An acceptor in a cubic valence band without spin–orbit coupling

The Luttinger parameters are γ₁ = 1, γ₂ = 0.3 and γ₃ = 0.1. With spin-1 matrices J, in effective atomic units, H = 1.1p² − 0.9Σ_a p_a²J_a² − 0.3Σ_(a<b) p_ap_b(J_aJ_b + J_bJ_a) − 1/r. Enclose E, the lowest level with F_z = L_z + J_z ≡ 0 mod 4 and even parity, in the 3D continuum.

Bounds, including intermediate ones, are rounded outwards (lower ones down, upper ones up); even an exact value may get a small safety margin. Gaps and percentages come from the printed numbers.

The bands' inverse masses are 0.4 and 2.2 along [001], and 0.8 and 1.4 along [111]. The kinetic energy is ½p·Gp for a 9×9 matrix G, whose symmetric choice has eigenvalues 0.1 (×3), 0.7 (×3), 1.9 (×2) and 2.8. The momenta commute, so 0.3iε_abc J_c can be added to G_ab for free, which makes them 0.4 (×6), 1.6 (×2) and 3.4.

The kinetic energy is at least 0.1995p², and the sector's lowest Coulomb level has n = 1, so E ≥ −1/(2·0.399·1²) ≥ −1.2532. From above, the trial function e^(−λr) with nℓ, m, spin = 1s, 0, 0 has ⟨H⟩ = 0.5λ² − λ, and λ = 1 gives E ≤ −0.5.

To prove E ≥ ε, show that H − ε has no negative eigenvalue. For a share t of the kinetic energy, write H − ε = [t(p² + λ²)/2 − 1/r] + W. The bracket is diagonal in the Sturmians, which are Coulomb functions with the common exponent λ and ⟨1/r⟩ = 1. Its entries are tλn − 1, with n = radial nodes + ℓ + 1, so only the first few are negative. W is a sum of squares ‖Xψ‖². Projecting each Xψ on a few Sturmians can only lower it, and leaves a finite matrix (Bazley–Fox).

Take t = 0.39, λ = 2 and ε = −0.7801, so that W = ½p·(G − 0.39)p + 0.0001. Drop the last term, which is positive. Let c₁ to c₁₀ be ψ's coefficients on (nℓ, m, spin) = (1s, 0, 0), (2s, 0, 0), (3s, 0, 0), (3d, 1, −1), (3d, 0, 0), (3d, −1, 1), (4s, 0, 0), (4d, 1, −1), (4d, 0, 0), (4d, −1, 1). The bracket is nonnegative on all others, and on these it gives
  −0.22c₁² + 0.56c₂² + 1.34c₃² + 1.34c₄² + 1.34c₅² + 1.34c₆² + 2.12c₇² + 2.12c₈² + 2.12c₉² + 2.12c₁₀².
Projected on n ≤ 3, the term in p·(G − t)p adds
  0.5490(c₁ + (√2/3)c₂ − (√3/3)c₃ + (20√2/61)c₄ − (40√6/61)c₅ + (20√2/61)c₆ − (1/3)c₇ + (20√3/183)c₈ − (40/61)c₉ + (20√3/183)c₁₀)²
  + 0.6100(c₂ − (√2/2)c₇ + (10√6/61)c₈ − (60√2/61)c₉ + (10√6/61)c₁₀)²
  + 0.6140(c₄ − 0.01110c₅ + 0.9805c₆ + (√6/6)c₈ − 0.004531c₉ + 0.4003c₁₀)²
  + 0.03553(c₅ − 0.003749c₆ + (√6/6)c₉ − 0.001530c₁₀)²
  + 0.02376(c₆ + (√6/6)c₁₀)²
  + 0.5116(c₈ − 0.01110c₉ + 0.9805c₁₀)²
  + 0.02961(c₉ − 0.003749c₁₀)²
  + 0.01980(c₁₀)².
The sum has the diagonal 0.329, 1.29, 1.52, 2.07, 2.79, 2.07, 2.49, 2.85, 3.57, 2.85. Eliminating c₁₀ down to c₁ gives the pivots 2.85, 3.51, 2.64, 2.33, 2.02, 2.61, 1.78, 1.42, 0.927, 0.011. With no negative pivots, E ≥ −0.7801.

Now every square is projected on n ≤ N + 1 and ℓ ≤ max ℓ + 1. The upper bound is Rayleigh–Ritz's on n ≤ N, with its own λ, and both are checked in interval arithmetic.
N | max ℓ | functions | λ | t | lower | upper | gap/binding | seconds, given λ
1 | 0 | 1 | 2 | 0.38 | −0.80 | −0.50 | 0.45 | 0.1
2 | 1 | 2 | 1.9 | 0.39 | −0.77 | −0.50 | 0.41 | 0.1
3 | 2 | 6 | 1.9 | 0.38 | −0.697 | −0.637 | 0.090 | 0.1
5 | 4 | 21 | 1.9 | 0.37 | −0.677 | −0.6585 | 0.028 | 0.2
7 | 5 | 43 | 1.9 | 0.37 | −0.6709 | −0.6618 | 0.014 | 0.2
10 | 6 | 112 | 3 | 0.14 | −0.6675 | −0.66468 | 0.0042 | 0.2
14 | 7 | 192 | 4 | 0.083 | −0.66613 | −0.66498 | 0.0017 | 0.3
20 | 8 | 468 | 5 | 0.053 | −0.66555 | −0.66530 | 3.8e-4 | 1
24 | 9 | 600 | 5 | 0.053 | −0.66548 | −0.66531 | 2.6e-4 | 2
The binding energy obeys 0.66531 ≤ −E ≤ 0.66548, and relative gaps use its lower end. The earlier lower bounds fall short of the best upper one by 88% (G's least eigenvalue) and 17% (the worked projection).

Keeping only the lowest angular momenta, at N = 14 and the same λ, with t searched afresh:
max ℓ | its weight in ψ at N = 24 (uncertified) | lower | upper
0 | 0.8923 | −0.83 | −0.49
2 | 0.0993 | −0.683 | −0.645
4 | 0.0075 | −0.6678 | −0.6626

The best Ritz function's moments (uncertified), with the first trial's in brackets, are ⟨1/r⟩ ≈ 1.33 (1.00), ⟨r⟩ ≈ 1.18 (1.50), ⟨p²⟩ ≈ 2.20 (1.00) and ⟨J_z²⟩ ≈ 0.00998 (0).

Other levels, bounded the same way:
sector | level | lower | upper | level − E ≥ | ≤
F_z ≡ 1 mod 4, even | 1 | −0.66557 | −0.66530 | −0.00026 | 0.00018
F_z ≡ 1 mod 4, odd | 1 | −0.22017 | −0.22014 | 0.44514 | 0.44534
F_z ≡ 0 mod 4, odd | 1 | −0.22020 | −0.22006 | 0.44511 | 0.44542

Varying a factor on γ₂ and γ₃:
factor | binding at least | at most
0.3 | 0.51269 | 0.51280
0.6 | 0.55131 | 0.55149
0.9 | 0.62676 | 0.62695
1 | 0.66531 | 0.66548